Bounds on the spin states of ions of spin 1 and 3/2 joined by a ligand at 150°

The cluster has seven orbitals and nine electrons, with model parameters in eV:
- ion A: orbitals d₁ and d₂ at ε = −3.4; U = 5, J = 0.8
- ligand L: orbitals x and y at ε = −8; U = 4, J = 0.8
- ion B: orbitals d₁, d₂ and d₃ at ε = −6.8; U = 5, J = 0.8
Each atom has Σ εᵢnᵢ + U Σ nᵢ↑nᵢ↓, plus Kanamori's (U − 5J/2)nᵢnⱼ − 2J Sᵢ·Sⱼ + J(c†ᵢ↑c†ᵢ↓cⱼ↓cⱼ↑ + h.c.) for each pair of its orbitals. The hopping −t Σσ (c†ᵢσ cⱼσ + h.c.) has t = 0.77 for A(d₁)–L(x); t = −0.77 for B(d₁)–L(x); t = 0.21 for A(d₁)–L(y) and B(d₁)–L(y).

E(S) is this finite model's lowest energy with total spin S, measured from −32.8 eV, the rounded minimum without hopping. Which spin is lowest, and how much of the Hilbert space does a proof need?

Bounds are rounded outwards (lower ones down, upper ones up, after a tiny safety margin that can shift even round values). Unless stated otherwise, differences and percentages come from the printed numbers.

Write n(s) for an atom with n electrons and spin s. The atomic multiplets used below are
- A: 1(1/2) at −3.4; 2(1) at −4.2; 2(0) at −2.6; 3(1/2) at 0.8
- L: 2(1) at −14.4; 2(0) at −12.8 and −11.2; 3(1/2) at −16; 4(0) at −16
- B: 2(1) at −11; 3(3/2) at −12.6; 3(1/2) at −10.2; 4(1) at −7.6; 4(0) at −6

Sort the states of spin S into classes by the multiplet on each atom. If a state's parts have lengths xₖ, then ⟨H⟩ ≥ Σ fₖxₖ² − 2Σ τₖₗxₖxₗ, where fₖ is class k's atomic energy and τₖₗ, for l < k, is the norm of the hopping between two classes. So this comparison matrix's lowest eigenvalue bounds E(S) from below. H also conserves the parity of the electron count in each of {A(d₁), L(x), L(y), B(d₁)}, A(d₂), B(d₂) and B(d₃), so each parity sector can have its own matrix, and E(S) is at least the least of their bounds. Numerically a lowest state lies in (even, odd, odd, odd) for S = 1/2, 3/2 and 5/2. There the matrix has 19 classes for S = 1/2, 14 classes for S = 3/2 and four classes for S = 5/2, of which the table lists the main ones.

class | A L B | f | τ to earlier rows, S = 1/2 | τ to earlier rows, S = 3/2 | τ to earlier rows, S = 5/2 | x² at the bound, S = 1/2 | true weight
1 | 2(1) 4(0) 3(3/2) | 0 | – | – | – | 0.942 | 0.951
2 | 2(0) 4(0) 3(3/2) | 1.6 | no such state | – | no such state | – | –
3 | 2(1) 4(0) 3(1/2) | 2.4 | – | – | no such state | 0.003 | <10⁻⁵
4 | 2(0) 4(0) 3(1/2) | 4 | – | no such state | no such state | 0.00001 | <10⁻⁵
5 | 2(1) 3(1/2) 4(1) | 5 | 0.798 to 1, 0.798 to 3 | 0.798 to 1, 0.798 to 3 | 0.798 to 1 | 0.028 | 0.024
6 | 3(1/2) 3(1/2) 3(3/2) | 5 | 0.798 to 1 | 0.798 to 1, 0.798 to 2 | 0.798 to 1 | 0.025 | 0.024
7 | 1(1/2) 4(0) 4(1) | 5.8 | 0.977 to 5 | 0.977 to 5 | no such state | 0.0008 | 0.0004
8 | 2(0) 3(1/2) 4(1) | 6.6 | 0.798 to 4, 0.564 to 7 | 0.798 to 2, 0.564 to 7 | no such state | 0.00004 | 0.00001
9 | 2(1) 3(1/2) 4(0) | 6.6 | 0.798 to 3 | 0.798 to 3 | no such state | 0.00005 | <10⁻⁵
10 | 3(1/2) 4(0) 2(1) | 6.6 | 0.922 to 6 | 0.922 to 6 | no such state | 0.0005 | 0.0003
11 | 3(1/2) 3(1/2) 3(1/2) | 7.4 | 0.798 to 3, 0.798 to 4, 0.652 to 10 | 0.798 to 3, 0.652 to 10 | no such state | 0.0002 | 0.00001
12 | 3(1/2) 2(1) 4(1) | 11.6 | 0.798 to 5, 0.461 to 6, 0.691 to 8, 0.798 to 11 | 0.798 to 5, 0.798 to 6, 0.691 to 8, 0.652 to 11 | 0.798 to 5, 0.798 to 6 | 0.0003 | 0.00004
13 | 3(1/2) 2(0) 4(1) | 13.2 | 0.691 to 5, 0.652 to 6, 0.399 to 8, 0.461 to 11 | 0.691 to 5, 0.652 to 6, 0.399 to 8, 0.461 to 11 | no such state | 0.0003 | 0.0002
14 | 3(1/2) 2(0) 4(1) | 14.8 | 0.691 to 5, 0.652 to 6, 0.399 to 8, 0.461 to 11 | 0.691 to 5, 0.652 to 6, 0.399 to 8, 0.461 to 11 | no such state | 0.0002 | 0.0001
the rest | … | … | … | … | … | <0.0001 | <0.0001

With their entries unrounded, the whole matrices' lowest eigenvalues are at least −0.2667, −0.2791 and −0.2479. Next, keep all states below a cut in f. Alone they give an upper bound. Keeping their coupling to the rest, whose own block is replaced by floors from its comparison matrix, gives a lower bound. For S = 1/2 the cuts keep 1, 6, 52, 207 and 336 of 490 states. The last row is a verified diagonalization, and the others took 2.1 s in all.

method | E(1/2) | E(3/2) | E(5/2)
classes by charge alone | ≥ −0.5084 | ≥ −0.5083 | ≥ −0.2499
classes by multiplet | ≥ −0.2759 | ≥ −0.2970 | ≥ −0.2499
classes by multiplet and parity | ≥ −0.2667 | ≥ −0.2791 | ≥ −0.2479
cut at 1 eV | [−0.267, 0.001] | [−0.280, 0.001] | [−0.248, 0.001]
cut at 3 eV | [−0.267, 0.001] | [−0.280, 0.001] | [−0.248, 0.001]
cut at 6 eV | [−0.2610, −0.2453] | [−0.2545, −0.2444] | [−0.2443, −0.2429]
cut at 10 eV | [−0.2530, −0.2474] | [−0.2498, −0.2458] | [−0.2443, −0.2429]
cut at 16 eV | [−0.2530, −0.2529] | [−0.2498, −0.2497] | [−0.2443, −0.2442]
all states | [−0.25298, −0.25297] | [−0.24973, −0.24972] | [−0.24425, −0.24424]

For S = 1/2 the multiplet bound in the sector shown misses the last row's upper end by 0.01373 eV, or 5.4% of |E(1/2)|, which measures the gain from hopping. Making the true state's couplings between classes all negative accounts for <0.1% of the unrounded slack; that part is interference around loops of classes. The ground state is a doublet, and the quartet is 3.24 to 3.26 meV higher. Given its upper bound, the rows down to the cut at 10 eV already exclude the other spins shown. Comparing the bounds by multiplet and parity with each other would wrongly favour S = 3/2. Successive intervals from S = 1/2 are in the ratio 1 : 1.69, where a Heisenberg coupling gives 1 : 5/3 and pure double exchange gives equal ones.

With every hopping scaled, the bound by multiplet and parity and a numerical eigenvector give these brackets.

factor | E(1/2) | E(3/2) | E(5/2) | width/|E(1/2)|
0.25 | [−0.01597, −0.01591] | [−0.01602, −0.01590] | [−0.01590, −0.01588] | 0.38%
0.5 | [−0.06442, −0.06358] | [−0.0652, −0.0633] | [−0.06325, −0.06299] | 1.3%
1.5 | [−0.636, −0.564] | [−0.694, −0.549] | [−0.541, −0.524] | 13%
2 | [−1.224, −0.991] | [−1.357, −0.953] | [−0.924, −0.882] | 24%